A Delsarte–Yudin test of the matrices of AGL(1, 5) as a ground state of 1/(r² + 1)² on S¹⁵

N = 20 classical particles lie on the unit sphere in ℝ¹⁶, and r is the chord between two. The energy E sums 1/(r² + 1)² over all 190 pairs, and E₀ is its minimum. The candidate is the maps z ↦ az + b of GF(5), a ≠ 0, as orthogonal 4×4 matrices on the vectors of zero sum, scaled to unit Frobenius norm.

Bounds are rounded outwards (lower ones down, upper ones up). Unlike other decimals, differences from a bound (also as percentages) use its printed value.

If g⁻¹g′ fixes j points, the inner product of g and g′ is (j − 1)/4. Besides the identity, the group has 4 elements with j = 0, 15 elements with j = 1.

With t = x·y = 1 − r²/2, a pair has f(t) = 1/(3 − 2t)². The zonal polynomials of S¹⁵ are P₁ = t, P₂ = (16t² − 1)/15, P₃ = (6t³ − t)/5, … Decimals are calculated from unrounded values, and then rounded.
t | partners n | f | P₂ | P₃
−1/4 | 4 | 4/49 | 0 | 1/32
0 | 15 | 1/9 | −1/15 | 0
So E/N = ½ Σ n f = 293/294. The candidate's structure factors S_k = 1 + Σ n P_k are S₁ = 0, S₂ = 0, S₃ = 9/8, so it's a 2-design. Any configuration's S_k are sums of squares, and for h = Σ c_k P_k,
2E/N = 20c₀ − h(1) + Σ n (f − h) + Σ_(k≥1) c_k S_k.
A bound needs h ≤ f and c₁, c₂, … ≥ 0.

Interpolating f at its own −1/4, −1/4, 0, 0 gives Newton coefficients 4/49, 32/343, 304/3087, 832/9261, and h = 1112/9261 + (4532/27783) P₁ + (415/3087) P₂ + (2080/27783) P₃. It proves E₀/N ≥ 0.95448, and misses the candidate by (c₃S₃)/2 ≈ 0.0421.

In an ideal 2-design, the 19 partners would have Σt = −1, Σt² = 1/4. Radau quadrature puts them at −1 and the root of 24t + 1, with weights 0.22, 18.78. The divided differences of f at −1, −1/24, −1/24 are
order 0: 1/25, 144/1369, 144/1369
order 1: 2328/34225, 6912/50653
order 2: 90432/1266325
Newton's products expand as
t + 1 = 1 + P₁
(t + 1)(t + 1/24) = 5/48 + (25/24) P₁ + (15/16) P₂
So h = 0.115459 + 0.142409 P₁ + (16956/253265) P₂. The slack f − h = (576/1266325)(t + 1)(t + 1/24)²(328 − 157t)/(3/2 − t)² is nonnegative on [−1, 1). Hence E₀/N ≥ (20c₀ − h(1))/2 ≈ (20 × 0.115459 − 16453/50653)/2, and
0.99218 ≤ E₀/N ≤ 0.99660.

These bounds differ by 0.00442, which is 2.8% of the 0.160 saved over random positions. Of the slack, 80.4% comes from t = −1/4 and 19.6% from t = 0. The best of 100 numerical descents has the candidate's energy, to 0.01% of the gap, so its optimality is left open here.

Lower degrees give 0.985 (degree 1, contacts at −0.053).